Ising model on the square lattice, with J₁, J₂, J₃, W and h

The infinite square lattice consists of the integer points (x, y), with metric R² = x² + y². Each site has a spin σ = ±1, and H = Σ J σᵢσⱼ + Σ W σᵢσⱼσₖ − Σ h σᵢ, counting each pair once, with couplings labelled by symmetry class. W acts on every image of the triangle (0,0), (1,0), (2,1) (8 per site).

class | R² | example | pairs per site
1 | 1 | (0,0) to (1,0) | 2
2 | 2 | (0,0) to (1,1) | 2
3 | 4 | (0,0) to (2,0) | 2

Bound the ground-state energy per site, E₀, for (J₁, J₂, J₃, W, h) = (3, 1, 1, 1, 20), (20, 4, −15, −9, 3), (8, −1, 4, 1, 3), (3, 1, 1, −1, 2) and (−3, 2, 1, 1, 21).

With spatial averages M = ⟨σ⟩, C = ⟨σᵢσⱼ⟩ and T = ⟨σᵢσⱼσₖ⟩, the energy per site is E = 2J₁C₁ + 2J₂C₂ + 2J₃C₃ + 8WT − hM. An inequality that holds in every state of a small cluster can be averaged over all the cluster's symmetry images. That makes it a linear constraint on these moments in any configuration, periodic or not. Below, a, b, c, … are the values on a cluster's sites, in order, and brackets give the classes of their pairs. Each step adds a constraint that the last optimum violates, and minimizes E again. The steps were picked from a wider search, with the final certificate known.

For (3, 1, 1, 1, 20), E = −20M + 6C₁ + 2C₂ + 2C₃ + 8T. Term by term, E ≥ −38 at the moments (M, C₁, C₂, C₃, T) = (1, −1, −1, −1, −1).
On the pair a (0,0), b (1,0) [in class 1], L₁ = ⟨(1−a)(1−b)⟩ = 1 − 2M + C₁ ≥ 0. It was −2 at the last optimum; now linear programming gives E ≥ −26 at (1, 1, −1, −1, −1).
On (0,0), (1,1) [in class 2], L₂ = ⟨(1−a)(1−b)⟩ = 1 − 2M + C₂ ≥ 0. It was −2; now E ≥ −22 at (1, 1, 1, −1, −1).
On (0,0), (2,0) [in class 3], L₃ = ⟨(1−a)(1−b)⟩ = 1 − 2M + C₃ ≥ 0. It was −2; now E ≥ −18 at (1, 1, 1, 1, −1).
On the triangle a (0,0), b (1,0), c (2,1) [ab in class 1; abc in T], ⟨(1−a)(1+b)(1−c) + (1+a)(1−b)(1−c)⟩ = 2 − 2M − 2C₁ + 2T, so L₄ = 1 − M − C₁ + T ≥ 0. It was −2, but (1/3, −1/3, −1/3, −1/3, −1) still reaches −18.
On the square a (0,0), b (1,0), c (0,1), d (1,1) [ab, ac, bd, cd in class 1; ad, bc in 2], ⟨(a+b+c+d−1)²⟩ = 5 − 8M + 8C₁ + 4C₂ ≥ 1, as the sum is odd, so L₅ = 1 − 2M + 2C₁ + C₂ ≥ 0. It was −2/3; now E ≥ −50/3 at (1/3, −1/3, 1/3, −1/3, −1).
On (0,0), (1,0), (2,1) [bc in class 2; abc in T], ⟨(1−a)(1−b)(1+c) + (1−a)(1+b)(1−c)⟩ = 2 − 2M − 2C₂ + 2T, so L₆ = 1 − M − C₂ + T ≥ 0. It was −2/3; now E ≥ −74/5 at (1/5, −1/5, −1/5, −3/5, −1).
On the square a (0,−1), b (−1,0), c (1,0), d (0,1) [ab, ac, bd, cd in 2; ad, bc in 3], ⟨(a+b+c+d−1)²⟩ = 5 − 8M + 8C₂ + 4C₃ ≥ 1, so L₇ = 1 − 2M + 2C₂ + C₃ ≥ 0. It was −2/5; now E ≥ −14 at (1/2, 0, 0, 0, −1/2).
On a (0,0), b (2,0), c (0,1), d (1,1), e (1,2), add these lines, whose means follow the arrows:
  −(a + b + c + e) → −4M
  cd − de → 0, in class 1
  −(ad + bd) → −2C₂
  2ab → 2C₃
  bc − ae → 0, in a further class 4, with R² = 5
  3ade + 2(ace + bde) + bcd → 8T
Over 2⁵ states the least sum is −4, so L₈ = 2 − 2M − C₂ + C₃ + 4T ≥ 0. It was −1; now E ≥ −12 at (1/2, 0, 0, 0, −1/4).
The certificate is E + 12 = 4L₁ + 3L₂ + L₅ + 2L₈, in which no term is negative. From above, a search of periodic cells suggests σ = −1 only at (0,0), with periods (2,0), (0,2) (4-site 2×2 cell). Per cell 4 of 8, 4 of 8 and 0 of 8 pairs are antiparallel, and the moments are (1/2, 0, 0, 1, −1/2), so E₀ = −12.
Relative to the ordering energy (a uniformly random configuration’s energy minus this one’s), 12, the gap went 217%, 117%, 83%, 50%, 50%, 39%, 23%, 17%, 0, and dropping one constraint reopens it to 6.7% (L₁), 5.6% (L₂), 17% (L₅) or 17% (L₈). The simpler choice of σ = −1 only where y ≡ 0 mod 3 (3-site cell) has moments (1/3, 1/3, −1/3, 1/3, −1/3), so the certificate's nonzero terms are L₁ = 2/3, L₅ = 2/3 and L₈ = 2/3, and it lies 4·(2/3) + 2/3 + 2·(2/3) = 14/3 above the lower bound.

For (20, 4, −15, −9, 3), E = −3M + 40C₁ + 8C₂ − 30C₃ − 72T. With L₁ to L₈, E ≥ −147 at (−1, −1, −1, 1, 1).
On (0,0), (1,0), (0,1) [ab, ac in 1; bc in 2], (a+b+c)² ≥ 1 gives L₉ = 1 + 2C₁ + C₂ ≥ 0. It was −2; now E ≥ −134 at (0, −1, 1, 1, 1).
On the sites of L₆, ⟨(1+a)(1−b)(1+c) + (1+a)(1+b)(1−c)⟩ = 2 + 2M − 2C₂ − 2T, so L₁₀ = 1 + M − C₂ − T ≥ 0. It was −1; now E ≥ −122 at (0, −1/2, 0, 1, 1).
On the sites of L₄, ⟨(1−a)(1−b)(1−c) + (1+a)(1+b)(1−c)⟩ = 2 − 2M + 2C₁ − 2T, so L₁₁ = 1 − M + C₁ − T ≥ 0. It was −1/2; now E ≥ −117 at (−1/3, −1/3, −1/3, 1, 1).
On the sites of L₅, ⟨(a+b+c+d+1)²⟩ = 5 + 8M + 8C₁ + 4C₂ ≥ 1, so L₁₂ = 1 + 2M + 2C₁ + C₂ ≥ 0. It was −2/3; now E ≥ −111 at (−1/5, −1/5, −1/5, 1, 1).
On a (−1,−1), b (0,0), c (1,0), d (0,1), add:
  cd → C₂
  −(abc + abd) → −2T
Over 2⁴ states the least sum is −1, so L₁₃ = 1 + C₂ − 2T ≥ 0. It was −6/5; now E ≥ −741/8 at (−1/8, −1/2, 1/4, 1, 5/8).
On the sites of L₈, add:
  −a → −M
  cd + de → 2C₁
  ce → C₂
  −ab → −C₃
  −(ace + ade + bcd) → −3T
Over 2⁵ states the least sum is −2, so L₁₄ = 2 − M + 2C₁ + C₂ − C₃ − 3T ≥ 0. It was −3/2; now E ≥ −129/2 at (−1/2, 0, 0, 1, 1/2).
The certificate is E + 129/2 = (53/4)L₁₀ + (5/4)L₁₂ + (5/4)L₁₃ + (75/4)L₁₄ + (45/4)(1 − C₃). Take σ = +1 only at (0,0), with periods (2,0), (0,2) (4-site 2×2 cell). Per cell 4 of 8, 4 of 8 and 0 of 8 pairs are antiparallel, which matches the optimum, so E₀ = −129/2.
Relative to the ordering energy, 129/2, the gap went 128%, 108%, 89%, 81%, 72%, 44%, 0, and dropping one constraint reopens it to 41% (L₁₀), 3.9% (L₁₂), 3.9% (L₁₃) or 44% (L₁₄). For general couplings the multipliers are (−4J₂ − 8W − h)/4 on L₁₀, (4J₁ + 4J₂ + 8W − 3h)/12 on L₁₂, (4J₂ − 4J₁ − 8W − h)/4 on L₁₃, (8J₁ − 4J₂ − 8W + 3h)/12 on L₁₄ and (4J₂ + 8W − 8J₁ − 24J₃ − 3h)/12 on (1 − C₃). Varying W alone, the proof holds for −87/8 ≤ W ≤ −67/8. Below −87/8 the structure is beaten by σ = +1 everywhere, with moments (1, 1, 1, 1, 1). Above −67/8 it is beaten by σ = −1 only where x + y ≡ 0 mod 2 (2-site √2×√2 cell), with moments (0, −1, 1, 1, 0).

For (8, −1, 4, 1, 3), E = −3M + 16C₁ − 2C₂ + 8C₃ + 8T. With L₁ to L₁₄, E ≥ −26 at (0, −1, 1, −1, 0).
On (0,0), (1,0), (2,0) [ab, bc in 1; ac in 3], (a+b+c)² ≥ 1 gives L₁₅ = 1 + 2C₁ + C₃ ≥ 0. It was −2; now E ≥ −13 at (0, −3/4, 1/2, 1/2, −1/2).
On the parallelogram a (−1,0), b (0,0), c (0,1), d (1,1), add:
  bc → C₁
  abd + acd → 2T
Over 2⁴ states the least sum is −1, so L₁₆ = 1 + C₁ + 2T ≥ 0. It was −3/4; now E ≥ −47/4 at (1/4, −1/2, 1/2, 0, −1/4).
On a (−1,0), b (0,0), c (1,0), d (2,0), e (0,1), f (1,1), add:
  −(b + c + e + f) → −4M
  4bc + 2(be + cf + ef) + ab + cd → 12C₁
  −(bf + ce) − 3(ae + df) → −8C₂
  4(ac + bd) → 8C₃
  3(abf + aef + cde + def) → 12T
Over 2⁶ states the least sum is −12, so L₁₇ = 3 − M + 3C₁ − 2C₂ + 2C₃ + 3T ≥ 0. It was −1/2; now E ≥ −181/16 at (3/16, −3/8, 1/8, −1/4, −5/16).
On the sites of L₁₆, add:
  −(b + c) → −2M
  2bc + ab + cd → 4C₁
  ac + bd → 2C₂
  abd + acd → 2T
Over 2⁴ states the least sum is −2, so L₁₈ = 1 − M + 2C₁ + C₂ + T ≥ 0. It was −1/8; now E ≥ −101/9 at (1/9, −1/3, 1/9, −1/3, −1/3).
The certificate is E + 101/9 = (11/18)L₈ + (95/18)L₁₅ + (5/6)L₁₆ + (19/18)L₁₇ + (13/18)L₁₈. Take σ = −1 only at (0,0), (2,0), (1,1), (1,2), with periods (3,0), (0,3) (9-site 3×3 cell). Per cell 12 of 18, 8 of 18 and 12 of 18 pairs are antiparallel, which matches the optimum, so E₀ = −101/9.
Relative to the ordering energy, 101/9, the gap went 132%, 16%, 4.7%, 0.80%, 0, and dropping one constraint reopens it to 2.2% (L₈), 32% (L₁₅), 2.5% (L₁₆), 4.7% (L₁₇) or 0.80% (L₁₈). As C₃ = −1/3 + (2/3)L₈ + (5/3)L₁₅ − (2/3)L₁₇ − (2/3)L₁₈, any configuration within ε of E₀ has −1/3 − (12/13)ε ≤ C₃ ≤ −1/3 + (12/11)ε.

For (3, 1, 1, −1, 2), E = −2M + 6C₁ + 2C₂ + 2C₃ − 8T. With L₁ to L₁₈, E ≥ −52/7 at (1/7, −1/7, 3/7, −5/7, 5/7).
On the sites of L₁₆, add:
  bc → C₁
  −(abd + acd) → −2T
Over 2⁴ states the least sum is −1, so L₁₉ = 1 + C₁ − 2T ≥ 0. It was −4/7; now E ≥ −6 at (1/4, −1/4, 0, −1/2, 3/8).
On a (0,−1), b (−1,0), c (0,0), d (1,0), e (0,1), f (1,1), add:
  −(d + e) − 2f → −4M
  2(cd + ce) + ac + bc + df + ef → 8C₁
  2de + ad + be → 4C₂
  −(acf + adf + bcf + bef) → −4T
Over 2⁶ states the least sum is −4, so L₂₀ = 1 − M + 2C₁ + C₂ − T ≥ 0. It was −1/8, but (1/5, −1/5, 0, −3/5, 2/5) still reaches −6.
On a (0,−1), b (1,0), c (2,0), d (0,1), add:
  ad → C₃
  −(abc + bcd) → −2T
Over 2⁴ states the least sum is −1, so L₂₁ = 1 + C₃ − 2T ≥ 0. It was −2/5; now E ≥ −16/3 at (1/3, −1/3, 1/3, −1/3, 1/3).
The certificate is E + 16/3 = (1/3)L₁₅ + (4/3)L₁₉ + 2L₂₀ + (5/3)L₂₁. Take σ = −1 only where x − y ≡ 0 mod 3 (3-site cell). Per cell 4 of 6, 2 of 6 and 4 of 6 pairs are antiparallel, which matches the optimum, so E₀ = −16/3.
Relative to the ordering energy, 16/3, the gap went 39%, 13%, 13%, 0, and dropping one constraint reopens it to 5.0% (L₁₅), 13% (L₁₉), 13% (L₂₀) or 13% (L₂₁). For general couplings the multipliers are h − 2J₂ on L₅, (4J₁ − 4J₂ + 4J₃ + 8W − h)/6 on L₁₅, (2J₁ − 8J₂ − 4J₃ − 8W + h)/3 on L₁₉, 4J₂ − h on L₂₀ and (4J₂ + 8J₃ + h − 4J₁ − 8W)/6 on L₂₁. Varying h alone, the proof holds for 2 ≤ h ≤ 4.

For (−3, 2, 1, 1, 21), E = −21M − 6C₁ + 4C₂ + 2C₃ + 8T. With L₁ to L₂₁, E ≥ −71/5 at (3/5, 1/5, 1/5, 1/5, −1/5).
On a (1,−1), b (0,0), c (1,0), d (2,0), e (0,1), f (2,1), add:
  −2(a + c + e + f) − 4(b + d) → −16M
  bc + be + cd + df → 4C₁
  ab + ad − (ce + cf) → 0, in class 2
  2(bd + ef) → 4C₃
  bf + de − (ae + af) → 0, in class 4
  2(ace + acf) + abe + adf + bcf + cde → 8T
Over 2⁶ states the least sum is −8, so L₂₂ = 2 − 4M + C₁ + C₃ + 2T ≥ 0. It was −2/5; now E ≥ −14 at (2/3, 1/3, 1/3, 1/3, 0).
On a cluster of 10 sites, optimized weights (not listed), checked on all 2¹⁰ states, give L₂₃ = 40 − 74M + C₂ + 15C₃ + 30T ≥ 0. It was −4; now E ≥ −55/4 at (3/4, 1/2, 1/2, 1/2, 1/4).
The certificate is E + 55/4 = (1/8)L₁ + (63/16)L₂ + (17/16)L₃ + (49/8)L₄ + (1/16)L₂₃. Take σ = −1 only at (0,0), with periods (2,2), (2,−2) (8-site 2√2×2√2 cell). Per cell 4 of 16, 4 of 16 and 4 of 16 pairs are antiparallel, which matches the optimum, so E₀ = −55/4.
Relative to the ordering energy, 55/4, the gap went 3.3%, 1.8%, 0, and dropping one constraint reopens it to 18% (L₂), 3.8% (L₃), 36% (L₄) or 1.8% (L₂₃). Dropping just L₁ costs nothing. As C₃ = 1/2 − (5/4)L₁ − (1/24)L₂ + (3/8)L₃ − (5/4)L₄ + (1/24)L₂₃, any configuration within ε of E₀ has 1/2 − 10ε ≤ C₃ ≤ 1/2 + (2/3)ε.

The searches whose results were kept took 2 s.